Quenched free energy of a disordered hard-core gas on a ladder

No two neighbouring sites of an infinite two-leg ladder may both be occupied. A step adds a rung, with weight u for a particle on the first leg, v for one on the second, or w if it is empty. Steps are independently of type A with (u, v) = (1, 6) or B with (u, v) = (6, 3), equally likely, and w = 1 throughout. Bound γ = lim ⟨ln Z⟩/N = −βf per step.

Bounds are rounded outwards (lower ones down, upper ones up), as are the least and greatest ratios below. Gaps come from the printed numbers.

The state is the last rung, 00, 10 or 01. From the old state (row) to the new (column), the transfer matrices are A = [1 1 6; 1 0 6; 1 1 0] and B = [1 6 3; 1 0 3; 1 6 0].

By Jensen, averaging Z itself bounds γ from above: (1/2)A + (1/2)B = [2 7 9; 2 0 9; 2 7 0]/2 has the characteristic polynomial 4λ³ − 4λ² − 95λ − 63 and top eigenvalue 5.6745, so γ ≤ 1.7360. Multiplying each type's matrix by some c > 0 only adds ⟨ln c⟩ to γ, but can improve this annealed bound (Morita). Annealing shifts the types' frequencies to 0.434 and 0.566, and c = (4, 3) counters that. It gives [7 22 33; 7 0 33; 7 22 0]/2, with eigenvalue 19.4549, and subtracting (1/2) ln 4 + (1/2) ln 3 leaves γ ≤ 1.7257. Such weights on runs of 2, 3 and 4 steps give 1.7162, 1.7136 and 1.71265. From below, ln Z is convex in the entries' logarithms, so each entry may be replaced by its geometric mean: [1 2.4495 4.2426; 1 0 4.2426; 1 2.4495 0] has eigenvalue 4.9103, and γ ≥ 1.5913.

End the product of matrices with the column e = (3, 1, 1), which doesn't change γ. A step M after the k steps W multiplies Z by a weighted mean of the ratios of WMe's components to We's, whatever came earlier. So the mean logarithms of the least and greatest ratio bound γ.
k = 0: Ae = (10, 9, 4): 10/3 to 9; Be = (12, 6, 9): 4 to 9. So (1/2) ln(10/3) + (1/2) ln 4 ≤ γ ≤ ln 9, or 1.295 ≤ γ ≤ 2.198.
k = 1: AAe = (43, 34, 19): 34/9 to 19/4; ABe = (72, 66, 18): 9/2 to 22/3; BAe = (76, 22, 64): 11/3 to 64/9; BBe = (75, 39, 48): 16/3 to 13/2. So (1/4) ln(34/9) + (1/4) ln(9/2) + (1/4) ln(11/3) + (1/4) ln(16/3) ≤ γ ≤ (1/4) ln(19/4) + (1/4) ln(22/3) + (1/4) ln(64/9) + (1/4) ln(13/2), or 1.451 ≤ γ ≤ 1.847.
k = 2: AAAe = (191, 157, 77): 77/19 to 157/34; AABe = (246, 180, 138): 90/17 to 138/19; ABAe = (482, 460, 98): 49/9 to 230/33; ABBe = (402, 363, 114): 11/2 to 19/3; BAAe = (304, 100, 247): 247/64 to 50/11; BABe = (522, 126, 468): 63/11 to 117/16; BBAe = (400, 268, 208): 13/3 to 268/39; BBBe = (453, 219, 309): 73/13 to 103/16. So 1.594 ≤ γ ≤ 1.825.
k = 3: AAAAe = (810, 653, 348): 653/157 to 348/77; AAABe = (1254, 1074, 426): 426/77 to 6.841; AABAe = (1530, 1070, 942): 107/18 to 157/23; AABBe = (1449, 1086, 765): 255/46 to 181/30; ABAAe = (1886, 1786, 404): 893/230 to 202/49; ABABe = (3456, 3330, 648): 324/49 to 333/46; ABBAe = (1916, 1648, 668): 4.539 to 334/57; ABBBe = (2526, 2307, 672): 112/19 to 769/121; BAAAe = (1364, 422, 1133): 211/50 to 4.588; BAABe = (1740, 660, 1326): 102/19 to 33/5; BABAe = (3536, 776, 3242): 388/63 to 6.928; BABBe = (2922, 744, 2580): 215/39 to 124/21; BBAAe = (1645, 1045, 904): 3.899 to 113/26; BBABe = (2682, 1926, 1278): 639/104 to 963/134; BBBAe = (2632, 1024, 2008): 4.675 to 6.499; BBBBe = (2694, 1380, 1767): 589/103 to 460/73. The unrounded ratios give 1.641 ≤ γ ≤ 1.778.

Gaps are relative to the plain annealed bound's excess over the last row's midpoint, 0.0239.
k | sequences | γ ≥ | γ ≤ | gap | time
3 | 16 | 1.641 | 1.778 | 573% | <0.01 s
4 | 32 | 1.671 | 1.752 | 339% | <0.01 s
5 | 64 | 1.688 | 1.736 | 201% | <0.01 s
6 | 128 | 1.698 | 1.726 | 117% | <0.01 s
7 | 256 | 1.704 | 1.721 | 71% | <0.01 s
8 | 512 | 1.7074 | 1.7169 | 40% | <0.01 s
10 | 2,048 | 1.7105 | 1.7138 | 14% | 0.01 s
12 | 8,192 | 1.7115 | 1.7127 | 5.0% | 0.04 s
14 | 32,768 | 1.71194 | 1.71234 | 1.7% | 0.2 s
16 | 131,072 | 1.71206 | 1.71221 | 0.63% | 0.6 s
18 | 524,288 | 1.712113 | 1.712160 | 0.20% | 3 s

The periodic chain AB = [8 42 6; 7 42 3; 2 6 6] grows at 1.9538 per step, above γ. Long pure stretches, with eigenvalues 4.3258 and 6, give 1.6282, below γ.